Ground-state phase diagram of the Ising model on the NbO net

The infinite NbO net consists of the integer points (x, y, z) with one or two odd coordinates, with metric R² = x² + y² + z². Each site has a spin σ = ±1, and H = Σ J σᵢσⱼ − Σ h σᵢ, counting each pair once, with couplings labelled by symmetry class.

class | R² | example | pairs per site
1 | 1 | (1,0,0) to (1,1,0) | 2
2 | 2 | (1,0,0) to (0,1,0) | 4
3 | 3 | (1,1,0) to (0,0,1) | 4

Bound the ground-state energy per site, E₀, for all real J₁, J₂, J₃ and h.

With spatial averages M = ⟨σ⟩ and C = ⟨σᵢσⱼ⟩, the energy per site is E = −hM + 2J₁C₁ + 4J₂C₂ + 4J₃C₃. An inequality that holds in every state of a small cluster can be averaged over all the cluster's symmetry images. That makes it a linear constraint on these moments in any configuration, periodic or not. Below, a, b, c, … are the values on a cluster's sites, in order, and brackets give the classes of their pairs. A star marks the image under reversal of all spins.

On the pair a (1,1,0), b (0,0,1) [in class 3], L₁ = ⟨(1−a)(1−b)⟩ = 1 − 2M + C₃ ≥ 0.
On (1,0,0), (0,1,0) [in class 2], L₂ = ⟨(1−a)(1−b)⟩ = 1 − 2M + C₂ ≥ 0.
On (1,0,0), (1,1,0) [in class 1], L₃ = ⟨(1−a)(1−b)⟩ = 1 − 2M + C₁ ≥ 0.
On the right triangle a (1,0,0), b (0,1,0), c (1,1,0) [ac, bc in class 1; ab in 2], ⟨(a+b−c)²⟩ = 3 − 4C₁ + 2C₂ ≥ 1, as the sum is odd, so L₄ = 1 − 2C₁ + C₂ ≥ 0.
On (1,0,0), (1,1,0), (0,0,1) [ab in 1; ac in 2; bc in 3], (b+c−a)² ≥ 1 gives L₅ = 1 − C₁ − C₂ + C₃ ≥ 0.
On (1,0,0), (0,1,0), (0,0,1) [all pairs in class 2], (a+b+c)² ≥ 1 gives L₆ = 1 + 3C₂ ≥ 0.
On the sites of L₅, (a+b−c)² ≥ 1 gives L₇ = 1 + C₁ − C₂ − C₃ ≥ 0.
On the sites of L₄, (a+b+c)² ≥ 1 gives L₈ = 1 + 2C₁ + C₂ ≥ 0.
On a (1,0,0), b (0,1,0), c (1,1,0), d (0,0,1), e (1,0,1) [ac, ae, bc, de in 1; ab, ad, bd, ce in 2; be, cd in 3], ⟨(a+b−c+d−e)²⟩ = 5 − 8C₁ + 8C₂ − 4C₃ ≥ 1, so L₉ = 1 − 2C₁ + 2C₂ − C₃ ≥ 0.
On the octahedron a (1,0,0), b (0,1,0), c (1,1,0), d (0,0,1), e (1,0,1), f (0,1,1) [ac, ae, bc, bf, de, df in 1; ab, ad, bd, ce, cf, ef in 2; af, be, cd in 3], ⟨(a+b+c+d+e+f−1)²⟩ = 7 − 12M + 12C₁ + 12C₂ + 6C₃ ≥ 1, so L₁₀ = 1 − 2M + 2C₁ + 2C₂ + C₃ ≥ 0.
On the sites of L₁₀, ⟨(a+b+c+d+e+f−3)²⟩ = 15 − 36M + 12C₁ + 12C₂ + 6C₃ ≥ 1, so L₁₁ = 7 − 18M + 6C₁ + 6C₂ + 3C₃ ≥ 0.

These and their starred images enclose a polytope with 13 vertices, listed here up to reversal. As E is linear, its least value at a vertex bounds E₀ from below.

vertex | k with Lₖ = 0 | M | C₁ | C₂ | C₃ | E
I | 1, 2, 3, 4, 5, 7, 9 | 1 | 1 | 1 | 1 | 2J₁ + 4J₂ + 4J₃ − h
II | 2, 3, 6, 7, 8, 9, 10, 11 | 1/3 | −1/3 | −1/3 | 1 | (12J₃ − 2J₁ − 4J₂ − h)/3
III | 1, 2, 3, 11 | 2/3 | 1/3 | 1/3 | 1/3 | (2J₁ + 4J₂ + 4J₃ − 2h)/3
IV | 1, 2, 4, 6, 9, 10, 11 | 1/3 | 1/3 | −1/3 | −1/3 | (2J₁ − 4J₂ − 4J₃ − h)/3
V | 1, 3, 10, 11 | 1/3 | −1/3 | 1/3 | −1/3 | (4J₂ − 2J₁ − 4J₃ − h)/3
VI | 1, 1*, 4, 5, 6, 10, 10* | 0 | 1/3 | −1/3 | −1 | (2J₁ − 4J₂ − 12J₃)/3
VII | 6, 8, 10, 10* | 0 | −1/3 | −1/3 | 1/3 | (4J₃ − 2J₁ − 4J₂)/3
VIII | 1, 1*, 3, 3*, 5, 7, 8, 10, 10* | 0 | −1 | 1 | −1 | 4J₂ − 2J₁ − 4J₃

Periodic structures realize these:
I: σ = +1 everywhere.
II: σ = −1 only where y + z ≡ 0 mod 2 (3-site cell).
III: σ = −1 only at (0,1,0), with periods (2,0,0), (0,2,0), (0,0,2) (6-site cell).
IV: σ = −1 only at (0,1,0), (0,1,1), with periods (2,0,0), (0,2,0), (0,0,2) (6-site cell).
V: σ = −1 only at (0,1,0), (0,0,1), with periods (2,0,0), (0,2,0), (0,0,2) (6-site cell).
VI: σ = −1 only where y ≡ 0 mod 2 (6-site cell).
VII: σ = −1 only at (1,0,0), (0,1,0), (0,1,1), with periods (2,0,0), (0,2,0), (0,0,2) (6-site cell).
VIII: σ = −1 only where x + y + z ≡ 0 mod 2 (6-site cell).

As all 13 are realized, the bound is always exact. A realized vertex is a ground state wherever no adjacent vertex (in brackets) is lower, for example:
VI: 4J₁ + 16J₂ + 24J₃ ≥ 3h (I), 4J₁ + 16J₂ + 24J₃ + 3h ≥ 0 (I*), 8J₃ ≥ h (IV), 8J₃ + h ≥ 0 (IV*), 4J₃ ≥ J₁ (VII), 2J₂ ≥ J₁ (VIII).
VII: 8J₃ ≥ h (II), 8J₃ + h ≥ 0 (II*), J₁ ≥ 4J₃ (VI), 4J₂ ≥ J₁ + 4J₃ (VIII).
VIII: 4J₁ + 8J₃ ≥ h (I), 4J₁ + 8J₃ + h ≥ 0 (I*), 4J₁ + 24J₃ ≥ 16J₂ + h (II), 4J₁ + 24J₃ + h ≥ 16J₂ (II*), 4J₁ + 8J₃ ≥ 8J₂ + h (V), 4J₁ + 8J₃ + h ≥ 8J₂ (V*), J₁ ≥ 2J₂ (VI), J₁ + 4J₃ ≥ 4J₂ (VII).

The last table starts from the box in which each moment has its own range, and admits the Lₖ by cluster size. It counts the region's vertices and those that a structure realizes. The searches whose results were kept took 0.01 s, with candidate clusters and inequalities already listed.

inequalities | vertices | realized | relative volume
none | 16 | 2 | 15.2
up to 2 sites | 9 | 3 | 3.80
up to 3 sites | 13 | 8 | 1.31
up to 5 sites | 11 | 8 | 1.13
up to 6 sites | 13 | 13 | 1.00